Twelve spin-½ bosons on Haldane's sphere at 2l = 6 with Gaussian repulsion, total spin 0

N = 12 spin-½ bosons share the 7 orbitals of one Landau level on a sphere, a finite shell with l = 3. That is one flux quantum below the value 2l = (3/4) N − 2 of the non-Abelian singlet ν = 4/3 state. With n_m the number of pairs of angular momentum 2l − m (spin triplets for even m, singlets otherwise), and Haldane's pseudopotentials V_m as coefficients,
H = 0.87 n₀ + 0.77 n₁ + 0.694 n₂ + 0.638 n₃ + 0.598 n₄ + 0.572 n₅ + 0.56 n₆.
These are the rounded values for exp(−r²/18) in the n = 0 Landau level, with r the chord in magnetic lengths ℓ and radius √3. There is no neutralizing background. Bound the lowest energy E with total spin S = 0.

After allowing for any numerical error, bounds are rounded outwards (lower ones down, upper ones up), and the certificate's constant down. Gaps come from the printed numbers.

The 7 numbers n_m ≥ 0 sum to 66, of which S(S + 1)/2 + 3N(N − 2)/8 = 45 are triplets. Spread evenly over the pair states they give 48.572, the mean energy of all 60,984 states with S = S_z = 0. The best S = 0 vector in 37,834 occupation states (5 s) gives E ≤ 47.021. Gaps to the upper bound are given as shares of the 1.551 gained below that mean.

Minimizing ⟨H⟩ over mean n_m, under conditions that every state obeys, bounds E from below. The rank-k density multipole has the square G_k = 12 + 2 Σ R_k(m) n_m ≥ 0, where the 6j symbol in R_k(m) = 7(−1)^m{3 3 6−m; 3 3 k} makes it a polynomial in x = (6 − m)(7 − m)/24 − 1: R₁ = x, R₂ = (24 x² + x − 8)/15. The spin density gives G′_k = 36 + 2 (Σ_triplet − 3 Σ_singlet) R_k n_m ≥ 0.
With G₁ alone, the minimum 46.740 has n₁ = 16, n₂ = 45 and n₃ = 5, where R₁ ≈ 0.250, −0.167, −0.500 and G₁ = 0.
With G₁ and G₂ alone, the minimum 47.003 has n₀ = 555/77, n₁ = 21, n₂ = 279/11 and n₆ = 87/7, where R₂ ≈ 0.417, −0.417, −0.500, 1.000 and G₁ = G₂ = 0.
Each row gives the bound, and the multipole that its minimum violates most (relative to its constant term), both from unrounded n_m.
conditions | E ≥ | gap | worst multipole | time
G_k, k ≤ 1 | 46.740 | 18% | G₂ = −48 | <1 ms
G_k, k ≤ 2 | 47.003 | 1.2% | G₃ = −23 | <1 ms
G_k, k ≤ 3 | 47.003 | 1.2% | all ≥ 0 | <1 ms
all G_k, G′_k | 47.003 | 1.2% | all ≥ 0 | <1 ms
Onsager's choice, subtracting the potential's own multipole expansion, gives 46.988 (gap 2.1%).

A rounded certificate for the full linear program subtracts
0.09043 G₁ + 0.00557 G₂ + 0.00029 (triplets − 45)
from H, leaving the constant −1.13895 and pair energies ≥ 0.72942. So E ≥ 66·0.72942 − 1.13895 ≥ 47.002. The best trial state's excess of 0.019 over that sits, by unrounded values, in G₂ (59%), n₄ (27%) and n₃ (14%). The unrounded certificate, which isn't printed, proves the stronger 47.003.

In all, 47.003 ≤ E ≤ 47.021, with the lower bound from the unrounded certificate.

The mean n_m at each optimum, and the structure factor from all the unrounded n_m (uncertified):
m | x | spread evenly | linear program | best trial
0 | 0.75 | 20.89 | 10.87 | 10.91
1 | 0.25 | 11.00 | 10.93 | 15.28
2 | −0.17 | 14.46 | 31.77 | 20.61
3 | −0.50 | 7.00 | 0 | 2.95
4 | −0.75 | 8.04 | 0 | 11.71
5 | −0.92 | 3.00 | 10.07 | 2.77
6 | −1.00 | 1.61 | 2.36 | 1.77
G_k/12 for k = 1, …, 6, linear program: 0, 0, 0.04, 3.88, 2.28, 0.36.
Best trial: 0.00, 0.16, 0.65, 1.42, 2.11, 1.82.

The same conditions, spin by spin:
S | E ≥ | E ≤
0 | 47.003 | 47.021
1 | 47.003 | 47.035
2 | 47.003 | 47.031
3 | 47.004 | 47.028
4 | 47.005 | 47.030
5 | 47.007 | 47.049
6 | 47.009 | 47.033
No spin is excluded for the ground state. A Zeeman term −B S_z forces S = 6 when B > 0.026.